The Jordan–Wigner solution of the XY model on an open chain of six sites

Each site has a spin ½ with Pauli matrices X, Y, Z, and a string is a product of these. Enclose the lowest eigenvalue E₀ of
  (a) H = −2X₁X₂ − 2X₂X₃ − X₃X₄ − 2X₄X₅ − 2X₅X₆ + Y₁Y₂ + Y₂Y₃ − 3Y₃Y₄ + Y₄Y₅ + Y₅Y₆
  (b) H = −X₁X₂ − X₂X₃ − X₃X₄ − X₄X₅ − X₅X₆ − 2Y₁Y₂ + Y₂Y₃ − Y₃Y₄ + Y₄Y₅ − 2Y₅Y₆
  (c) H = −2X₁X₂ − 2X₂X₃ − X₃X₄ − 2X₄X₅ − X₅X₆ + Y₁Y₂ − 2Y₂Y₃ + 2Y₃Y₄ + 2Y₄Y₅ + Y₅Y₆

Bounds, including intermediate ones, are rounded outwards (lower ones down, upper ones up). Percentages come from the rounded numbers as printed.

(a) Let aⱼ = Z₁⋯Zⱼ₋₁Xⱼ and bⱼ = Z₁⋯Zⱼ₋₁Yⱼ, which all anticommute and square to 1. Then X₁X₂ = ia₂b₁, X₂X₃ = ia₃b₂, X₃X₄ = ia₄b₃, X₄X₅ = ia₅b₄, X₅X₆ = ia₆b₅, Y₁Y₂ = ia₁b₂, Y₂Y₃ = ia₂b₃, Y₃Y₄ = ia₃b₄, Y₄Y₅ = ia₄b₅, Y₅Y₆ = ia₅b₆. So H = Σ Mⱼₖ iaⱼbₖ. Rotating the a's and the b's separately makes M diagonal, so the levels are Σ ±ε over its singular values ε.

Here M = [[0, 1, 0, 0, 0, 0], [−2, 0, 1, 0, 0, 0], [0, −2, 0, −3, 0, 0], [0, 0, −1, 0, 1, 0], [0, 0, 0, −2, 0, 1], [0, 0, 0, 0, −2, 0]] and MMᵀ = [[1, 0, −2, 0, 0, 0], [0, 5, 0, −1, 0, 0], [−2, 0, 13, 0, 6, 0], [0, −1, 0, 2, 0, −2], [0, 0, 6, 0, 5, 0], [0, 0, 0, −2, 0, 4]], with characteristic polynomial x⁶ − 30x⁵ + 285x⁴ − 1125x³ + 1822x² − 985x + 144 = (x³ − 11x² + 33x − 16)(x³ − 19x² + 43x − 9). Its roots x = ε² give
  0.77 < ε < 0.78, where x³ − 11x² + 33x − 16 goes from about −0.093 to 0.23
  2.16 < ε < 2.17, where it goes from about 0.079 to −0.10
  2.39 < ε < 2.4, where it goes from about −0.035 to 0.23
  0.48 < ε < 0.49, where x³ − 19x² + 43x − 9 goes from about −0.089 to 0.24
  1.53 < ε < 1.54, where it goes from about 0.37 to −0.55
  4.05 < ε < 4.06, where it goes from about −2.5 to 16
The lowest level is at least −0.49 − 0.78 − 1.54 − 2.17 − 2.4 − 4.06 = −11.44 and at most −11.380.

So −11.440 ≤ E₀ ≤ −11.380, and the gap 2ε to the next level is at least 0.96. The term-by-term bound, −16, is 40% deeper than this lower bound.

(b) Here M = [[0, −2, 0, 0, 0, 0], [−1, 0, 1, 0, 0, 0], [0, −1, 0, −1, 0, 0], [0, 0, −1, 0, 1, 0], [0, 0, 0, −1, 0, −2], [0, 0, 0, 0, −1, 0]] and MMᵀ = [[4, 0, 2, 0, 0, 0], [0, 2, 0, −1, 0, 0], [2, 0, 2, 0, 1, 0], [0, −1, 0, 2, 0, −1], [0, 0, 1, 0, 5, 0], [0, 0, 0, −1, 0, 1]], with characteristic polynomial x⁶ − 16x⁵ + 94x⁴ − 248x³ + 289x² − 129x + 16 = (x³ − 11x² + 33x − 16)(x³ − 5x² + 6x − 1). Its roots x = ε² give
  0.77 < ε < 0.78, where x³ − 11x² + 33x − 16 goes from about −0.093 to 0.23
  2.16 < ε < 2.17, where it goes from about 0.079 to −0.10
  2.39 < ε < 2.4, where it goes from about −0.035 to 0.23
  0.44 < ε < 0.45, where x³ − 5x² + 6x − 1 goes from about −0.019 to 0.018
  1.24 < ε < 1.25, where it goes from about 0.040 to −0.017
  1.8 < ε < 1.81, where it goes from about −0.036 to 0.15
The lowest level is at least −0.45 − 0.78 − 1.25 − 1.81 − 2.17 − 2.4 = −8.86 and at most −8.800.

So −8.860 ≤ E₀ ≤ −8.800, and the gap 2ε to the next level is at least 0.88. The term-by-term bound, −12, is 35% deeper than this lower bound.

(c) Here M = [[0, 1, 0, 0, 0, 0], [−2, 0, −2, 0, 0, 0], [0, −2, 0, 2, 0, 0], [0, 0, −1, 0, 2, 0], [0, 0, 0, −2, 0, 1], [0, 0, 0, 0, −1, 0]] and MMᵀ = [[1, 0, −2, 0, 0, 0], [0, 8, 0, 2, 0, 0], [−2, 0, 8, 0, −4, 0], [0, 2, 0, 5, 0, −2], [0, 0, −4, 0, 5, 0], [0, 0, 0, −2, 0, 1]], with characteristic polynomial x⁶ − 28x⁵ + 274x⁴ − 1100x³ + 1597x² − 312x + 16 = (x³ − 14x² + 33x − 4)(x³ − 14x² + 45x − 4). Its roots x = ε² give
  0.35 < ε < 0.36, where x³ − 14x² + 33x − 4 goes from about −0.17 to 0.044
  1.68 < ε < 1.69, where it goes from about 0.099 to −0.65
  3.32 < ε < 3.33, where it goes from about −2.0 to 4.0
  0.3 < ε < 0.31, where x³ − 14x² + 45x − 4 goes from about −0.063 to 0.20
  2.19 < ε < 2.2, where it goes from about 0.11 to −0.78
  3.01 < ε < 3.02, where it goes from about −1.8 to 0.52
The lowest level is at least −0.31 − 0.36 − 1.69 − 2.2 − 3.02 − 3.33 = −10.91 and at most −10.850.

So −10.910 ≤ E₀ ≤ −10.850, and the gap 2ε to the next level is at least 0.6. The term-by-term bound, −16, is 47% deeper than this lower bound.